First hole band in a continuum model of twisted bilayer MoTe₂ at 4.5°, with a 20 meV bias

Take a moiré period of 4.5 nm and a mass of 0.6 mₑ, rounded so that a wave p = (h, j), in reciprocal vectors 60° apart, costs 165|p|² = 165(h² + hj + j²) meV. Summing over g = (1, 0), (−1, 1), (0, −1), and with illustrative couplings, one valley's holes see −10 Σ cos(g·r + 50°) + 10 in layer 1 and −10 Σ cos(g·r − 50°) − 10 in layer 2. Tunnelling out of layer 2 multiplies by −13 Σ exp(iq·r), over q = (−1/3, −1/3), (2/3, −1/3), (−1/3, 2/3). Bloch vector k has p = k + G + K in layer 1 and k + G − K in layer 2, with K = (1/3, 1/3). G is any reciprocal vector. With bands E₁(k) ≤ E₂(k) ≤ …, bound the first one's width W and the gap Δ = min E₂ − max E₁, and test whether the band is topological.

Bounds not marked as approximate are rounded outwards (lower ones down, upper ones up), scaled squared distances up and margins down. Percentages and bounds on W and Δ come from the printed numbers.

The potential is at least −29.3 and the tunnelling at most 39 in norm, so H ≥ 165|p|² − 68.3. Using that on the waves beyond a cutoff, in the Schur complement, gives a lower matrix to set against Ritz's. At Γ and ±K, combine each wave with its turns by 120°, which takes (1, 0) to (−1, 1), and by 240°, weighted by 1, ωᵐ and ω²ᵐ, with ω = exp(2πi/3). H conserves this rotation index m, and the waves with |p|² ≤ 1/3 give these small matrices:

k | m | layer: diagonal entry | size of coupling | lowest level ≤ | with more waves
Γ | 0 | 1: 55 + 10 − 10 cos 50° ≈ 58.57; 2: 55 − 10 − 10 cos 50° ≈ 38.57 | 26 | 20.8 | [18.7, 18.8]
Γ | 1 | 1: 55 + 10 − 10 cos 170° ≈ 74.85; 2: 55 − 10 − 10 cos 170° ≈ 54.85 | 13 | 48.5 | [45.5, 45.6]
Γ | 2 | 1: 55 + 10 − 10 cos 290° ≈ 61.58; 2: 55 − 10 − 10 cos 290° ≈ 41.58 | 13 | 35.2 | [34.4, 34.5]
K | 0 | 1: 55 + 10 − 10 cos 50° ≈ 58.57; 2: −10 | 13√3 | −16.7 | [−18.2, −18.1]
K | 1 | 1: 55 + 10 − 10 cos 290° ≈ 61.58 | – | 61.6 | [57.8, 57.9]
K | 2 | 1: 55 + 10 − 10 cos 170° ≈ 74.85 | – | 74.9 | [69.4, 69.5]
−K | 0 | 1: 10; 2: 55 − 10 − 10 cos 50° ≈ 38.57 | 13√3 | −2.3 | [−4.3, −4.2]
−K | 1 | 2: 55 − 10 − 10 cos 290° ≈ 41.58 | – | 41.6 | [38.8, 38.9]
−K | 2 | 2: 55 − 10 − 10 cos 170° ≈ 54.85 | – | 54.9 | [50.9, 51.0]

In the whole zone |k| ≤ 1/√3, and one lower matrix serves for all levels below 59 if the omitted waves lie higher:

waves | omitted waves at least | upper − lower for E₁ and E₂ at the corners
24 | 165(√(13/3) − 1/√3)² − 68.3 ≈ 305 | up to about 0.11
42 | 165(√(19/3) − 1/√3)² − 68.3 ≈ 552 | up to about 0.00074

The rotations and a mirror with complex conjugation leave 1/6 of the zone, a triangle with corners Γ = (0, 0), K′ = (2/3, −1/3) and K = (1/3, 1/3) (K′ is equivalent to −K). Cut it into cells, and let μ ≤ E₁ be the lower matrix's least eigenvalue. For any point c, μ − 165|k − c|² is concave in k, so its least value at the corners bounds the whole cell. With rounded entries, four triangles give E₁ ≥ −20.8:

corners | μ there | c | 165 × squared distance to c | least difference
Γ, (1/3, −1/6), (1/6, 1/6) | 18.7, 2.7, −6.4 | (0.19, 0.11) | 11.5, 9.5, 0.5 | −6.9
(1/6, 1/6), (1/3, −1/6), K | −6.4, 2.7, −18.2 | (0.33, 0.21) | 5.9, 23.3, 2.6 | −20.8
(1/3, −1/6), (1/2, 0), K | 2.7, −8.5, −18.2 | (0.33, 0.21) | 23.3, 6.2, 2.6 | −20.8
(1/3, −1/6), K′, (1/2, 0) | 2.7, −4.3, −8.5 | (0.56, −0.12) | 10.6, 5.7, 1.8 | −10.3

From above, freeze each cell's lowest state at its centre. Its energy is convex in k, so the corners prove E₁ ≤ 25.3:

corners | frozen state's energy there
Γ, (1/6, −1/12), (1/6, 1/6) | 25.3, 15.9, −1.9
(1/6, −1/12), (1/3, −1/6), (1/6, 1/6) | 14.5, 8.5, 0.7
(1/6, 1/6), (1/3, −1/6), K | −5.8, 17.0, −15.8
(1/3, −1/6), K′, K | 8.9, 13.3, −0.7

E₂ is bounded from below like E₁, after adding to the lower matrix a large multiple of the projector on the centre's lowest state, which has rank one. Conversely, E₁ ≤ −18.186 at K, E₁ ≥ 18.707 at Γ and E₂ ≤ 23.136 at about (0.538, −0.076), found by the bisection below, so Δ ≤ 4.429 and W ≥ 36.893. The slack is the distance to that, as a share of it. Now bisect the worst cell repeatedly, each half keeping its parent's bound if that is better. Here the corner values and distances aren't rounded.

triangles, at most | min E₁ ≥ | max E₁ ≤ | min E₂ ≥ | W ≤ | slack | time
4 | −20.7 | 25.3 | 19.2 | 46.0 | 25% | 0.1 s
16 | −18.191 | 18.718 | 22.829 | 36.909 | 0.043% | 0.4 s
64 | −18.191 | 18.718 | 23.135 | 36.909 | 0.043% | 0.99 s

So 36.893 ≤ W ≤ 36.909 and 4.417 ≤ Δ ≤ 4.429 meV. The band is isolated, with Δ/W ≥ 0.11, and has m = 0, 0 and 0 at Γ, K and −K. Up to sign, their sum is the Chern number modulo 3, so that is a multiple of 3, perhaps zero.

As the bias (half of which is added to layer 1, and half taken from the last layer) varies from its 20 meV, these are the lowest state's m and the least margin by which it lies below the next:

bias | Γ | K | −K
0 | 0, by 17 | 0, by 58 | 0, by 58
5 | 0, by 17 | 0, by 63 | 0, by 54
15 | 0, by 16 | 0, by 71 | 0, by 46
40 | 0, by 12 | 0, by 93 | 0, by 30
80 | 0, by 9.3 | 0, by 127 | 0, by 15